A donor with 37 nuclei, in a field

An electron spin 1/2 has H = 500 Sᶻ + Σ A S·I (model values, MHz) with 1 × ²⁰⁹Bi (I = 9/2, A = 40), 12 × ²⁹Si (I = 1/2, A = 8) and 24 × ²⁹Si (I = 1/2, A = 2). Bound the lowest energy E at M = Sᶻ + Σ Iᶻ = −9, 0 and 11.

Bounds are rounded outwards (lower ones down, upper ones up), and the pieces' minima and the coefficients in Hψ/ψ are rounded down. Gains and percentages come from the printed bounds.

A star of bonds has no sign problem, so by Perron–Frobenius each group's total spin K is maximal in the lowest state, K = (9/2, 6, 12). Give each a piece A S·K + βSᶻ − μm, with m = Sᶻ + Kᶻ. These sum to H − μM if Σβ = 500 + 2μ, and then E ≥ μM + the sum of their minima. Their lower Breit–Rabi levels are −A/4 − μm − ½√(A²(K+½)² + 2Aβm + β²), or AK/2 ± β/2 − μm in the stretched states m = ±(K+½). With μ = 0, β = (392, 85, 23) gives E ≥ −292.447 − 67.972 − 24.016 = −384.435 at every M.

Barta's bound is E ≥ min Hψ/ψ for any ψ > 0, with the off-diagonal elements made negative. View a group as 2K qubits with n up, and take ψ = Π zⁿ. To the diagonal energy, flip-flops add −Σ|A|z(2K − n)/2 with the electron up, and −Σ|A|n/(2z) with it down.

M = −9. The basis state Sᶻ = −1/2, Kᶻ = (9/2, −1, −12) gives E ≤ −(500 + 40×9/2 − 8×1 − 2×12)/2 = −324. With μ = −4 the minima are:
  A = 40, β = 272, at m = 4: −10 + 16 − ½√(200² + 87040 + 272²) ≥ −218.179
  A = 8, β = 192, at m = −1/2: −2 − 2 − ½√(52² − 1536 + 192²) ≥ −101.509
  A = 2, β = 28, at m = −25/2 (stretched): 12 − 14 − 50 ≥ −52.000
So E ≥ −218.179 − 101.509 − 52.000 + 36 = −335.688. With z = (2.6, 1.6, 0.18), Hψ/ψ is at least:
  electron up, Σn = 13: −425.12 + 72n₁ + 10.4n₂ + 1.18n₃, least at (0, 0, 13): −409.78
  electron down, Σn = 14: −124 − 27.693n₁ − 6.5n₂ − 6.556n₃, least at (9, 0, 5): −406.017
So E ≥ −409.78 by Barta. Diagonalizing 196 states certifies [−331.223, −331.222], with ⟨Kᶻ⟩ ≈ (4.44, −0.96, −11.99).

M = 0. The basis state Sᶻ = −1/2, Kᶻ = (9/2, 6, −10) gives E ≤ −(500 + 40×9/2 + 8×6 − 2×10)/2 = −354. With μ = −1.3 the minima are:
  A = 40, β = 347, at m = 4: −10 + 5.2 − ½√(200² + 111040 + 347²) ≥ −265.304
  A = 8, β = 71.4, at m = 11/2: −2 + 7.15 − ½√(52² + 6283.2 + 71.4²) ≥ −54.191
  A = 2, β = 79, at m = −21/2: −0.5 − 13.65 − ½√(25² − 3318 + 79²) ≥ −43.933
So E ≥ −265.304 − 54.191 − 43.933 = −363.428. With z = (2.56, 2.56, 2.56), Hψ/ψ is at least:
  electron up, Σn = 22: −521.12 + 71.2n₁ + 14.24n₂ + 3.56n₃, least at (0, 0, 22): −442.8
  electron down, Σn = 23: −124 − 27.813n₁ − 5.563n₂ − 1.391n₃, least at (9, 12, 2): −443.855
So E ≥ −443.855 by Barta. Diagonalizing 260 states certifies [−359.5773, −359.5772], with ⟨Kᶻ⟩ ≈ (4.49, 5.99, −9.99).

M = 11. The basis state Sᶻ = −1/2, Kᶻ = (9/2, 6, 1) gives E ≤ −(500 + 40×9/2 + 8×6 + 2×1)/2 = −365. With μ = −1 the minima are:
  A = 40, β = 327, at m = 4: −10 + 4 − ½√(200² + 104640 + 327²) ≥ −256.784
  A = 8, β = 68, at m = 11/2: −2 + 5.5 − ½√(52² + 5984 + 68²) ≥ −54.189
  A = 2, β = 103, at m = −3/2: −0.5 − 1.5 − ½√(25² − 618 + 103²) ≥ −53.517
So E ≥ −256.784 − 54.189 − 53.517 − 11 = −375.49. With z = (3, 6.2, 28), Hψ/ψ is at least:
  electron up, Σn = 33: −1385.6 + 80n₁ + 28.8n₂ + 29n₃, least at (0, 12, 21): −431
  electron down, Σn = 34: −124 − 26.667n₁ − 4.646n₂ − 1.036n₃, least at (9, 12, 13): −433.223
So E ≥ −433.223 by Barta. Diagonalizing 160 states certifies [−370.6159, −370.6158], with ⟨Kᶻ⟩ ≈ (4.49, 5.99, 1.02).

Each bound's distance from the upper end of E's enclosure, relative to that end's gain below the basis state. The last two bounds optimize a log ψ that is quadratic in the n's:
M | gain | pieces | Barta | quadratic, lower | quadratic, upper
−9 | 7.222 | 62% | 1088% | −334.99 (52%) | −331.203 (0.26%)
0 | 5.5772 | 69% | 1511% | −362.69 (56%) | −359.5767 (<0.01%)
11 | 5.6158 | 87% | 1115% | −373.61 (53%) | −370.6142 (0.028%)